A lower bound from overlapping impurity models for a 16-site piece of the square lattice in the Hubbard model

The sites, with one orbital each, lie on a square grid:

 1   2   3   4
 5       6   7   8   9
10          11  12  13
            14  15  16

The 20 nearest-neighbour bonds are 1–2–3–4, 6–7–8–9, 11–12–13, 14–15–16, 1–5, 3–6, 4–7, 5–10, 7–11, 8–12, 9–13, 11–14, 12–15 and 13–16. The Hamiltonian is H = −t Σ hᵢⱼ + U Σ nᵢ↑nᵢ↓, where hᵢⱼ = Σσ (c†ᵢσ cⱼσ + h.c.) hops along a bond. Here t = 1 and U = 6, so energies are in units of t.

We bound E₀, the lowest energy of this finite lattice model with 16 electrons, by writing H as small impurity models plus free electrons.

Bounds are rounded outwards (lower ones down, upper ones up). Gaps and their percentages come from the printed numbers.

The one-electron levels are ±2.918, ±2.204, ±1.660, ±1.414, ±1.210, ±0.638 and 0 (four times), so 16 free electrons leave an open shell, with four in the four orbitals at 0. The best determinant found, which breaks spin symmetry with |n↑ − n↓| up to 0.94, gives −6.211 and a matrix-product state of bond dimension 320 gives E₀ ≤ −7.544. The difference, 1.333, serves as the correlation energy.

Let P be the spin-summed density matrix of free electrons at a temperature τ. For τ = 2, the best of seven tried for single sites, the chemical potential is 0.00 and the occupations, each rounded from its full value, are 1.62, 1.50, 1.39, 1.34, 1.29, 1.16, 1.00 (×4), 0.84, 0.71, 0.66, 0.61, 0.50 and 0.38. In P, site i is tied to just one other orbital, its bath fᵢ ∝ Σ Pᵢⱼcⱼ over j ≠ i. Since 6n↑n↓ = 3(n − 1)² + 3(n − 1), we take from H, for each site, the two-orbital piece 3(nᵢ − 1)² − vΣσ(c†ᵢσfᵢσ + h.c.), with fᵢ normalized. What remains has no interaction, and the lowest energies of all the parts add up to a lower bound, although the fᵢ overlap. A piece's lowest energy is 1.5 − √(2.25 + 4v²). Below, fᵢ is row i of 100P, rounded and without its smallest entries, for the first of the equivalent sites; v is tuned; and the slack is the piece's mean in the symmetry-averaged trial state less its bound.

sites | fᵢ ∝ | v | energy ≥ | slack
1 | 24c₂ + 24c₅ | 0.69 | −0.5383 | 0.140
2 | 24c₁ + 23c₃ | 0.71 | −0.5656 | 0.142
3 | 23c₂ + 23c₄ + 23c₆ | 0.88 | −0.8125 | 0.233
4, 6 | 23c₃ + 22c₇ | 0.68 | −0.5248 | 0.185
5 | 24c₁ + 24c₁₀ | 0.73 | −0.5933 | 0.121
7 | 22c₄ + 22c₆ + 22c₈ + 22c₁₁ | 1.06 | −1.0970 | 0.326
8, 11 | 23c₉ + 22c₇ + 22c₁₂ | 0.83 | −0.7374 | 0.238
9, 14 | 23c₈ + 23c₁₃ | 0.72 | −0.5794 | 0.176
10 | 24c₅ | 0.49 | −0.2918 | 0.036
12 | 22c₈ + 22c₁₁ + 22c₁₃ + 22c₁₅ | 1.06 | −1.0970 | 0.376
13, 15 | 23c₉ + 23c₁₆ + 22c₁₂ | 0.84 | −0.7522 | 0.227
16 | 23c₁₃ + 23c₁₅ | 0.72 | −0.5794 | 0.174

The 16 pieces add up to at least −10.7625. H's one-body matrix less theirs has eigenvalues e = ±0.007, ±0.005, ±0.003, ±0.002, ±0.001, ±0.0003 and 0 (four times), and the remainder is Σ e(n − 1) over those orbitals. With 16 electrons Σ e(n − 1) is at least −0.037, so E₀ ≥ −0.037 − 10.7625 = −10.7995. The 16 pieces' slacks add up to 3.200, which is 98% of the 3.2555 between this and the upper bound.

With P unrounded, τ sets how far the baths reach. A piece can also be a bond with its baths (orthogonalized to it and each other), any one-body terms and tuned shares of U. Each bound is found and verified in about 0.2 s for sites and 0.9 s for bonds, and gaps are shares of the correlation energy.

τ | neighbours' share of Σ Pᵢⱼ², i ≠ j | E₀ ≥ from 16 sites | gap | E₀ ≥ from 20 bonds | gap
0.1 | 89% | −12.477 | 370% | −10.682 | 235%
0.2 | 90% | −12.296 | 356% | −10.568 | 227%
0.3 | 92% | −11.955 | 331% | −10.323 | 208%
0.5 | 95% | −11.331 | 284% | −9.747 | 165%
0.7 | 97% | −10.951 | 256% | −9.274 | 130%
1 | 99% | −10.701 | 237% | −8.833 | 97%
2 | 99.8% | −10.637 | 232% | −8.703 | 87%

Without baths, the bounds and gaps are −20.090 (941%) for sites, −16.056 (639%) for bonds, −12.210 (350%) for triples and −9.833 (172%) for connected sets of four. At best, −8.703 ≤ E₀ ≤ −7.544. At other U, the best of those temperatures give:

U | best determinant | E₀ ≤ | τ | E₀ ≥ from sites | gap | τ | E₀ ≥ from bonds | gap
0.5 | −18.271 | −18.328 | 0.1 | −19.021 | 1216% | 0.2 | −18.772 | 779%
1 | −16.498 | −16.723 | 0.2 | −17.992 | 564% | 0.3 | −17.508 | 349%
2 | −13.212 | −13.957 | 0.3 | −16.143 | 293% | 0.7 | −15.105 | 154%
4 | −8.649 | −9.989 | 0.7 | −13.043 | 228% | 1 | −11.203 | 91%
8 | −4.798 | −5.989 | 2 | −8.786 | 235% | 2 | −6.896 | 76%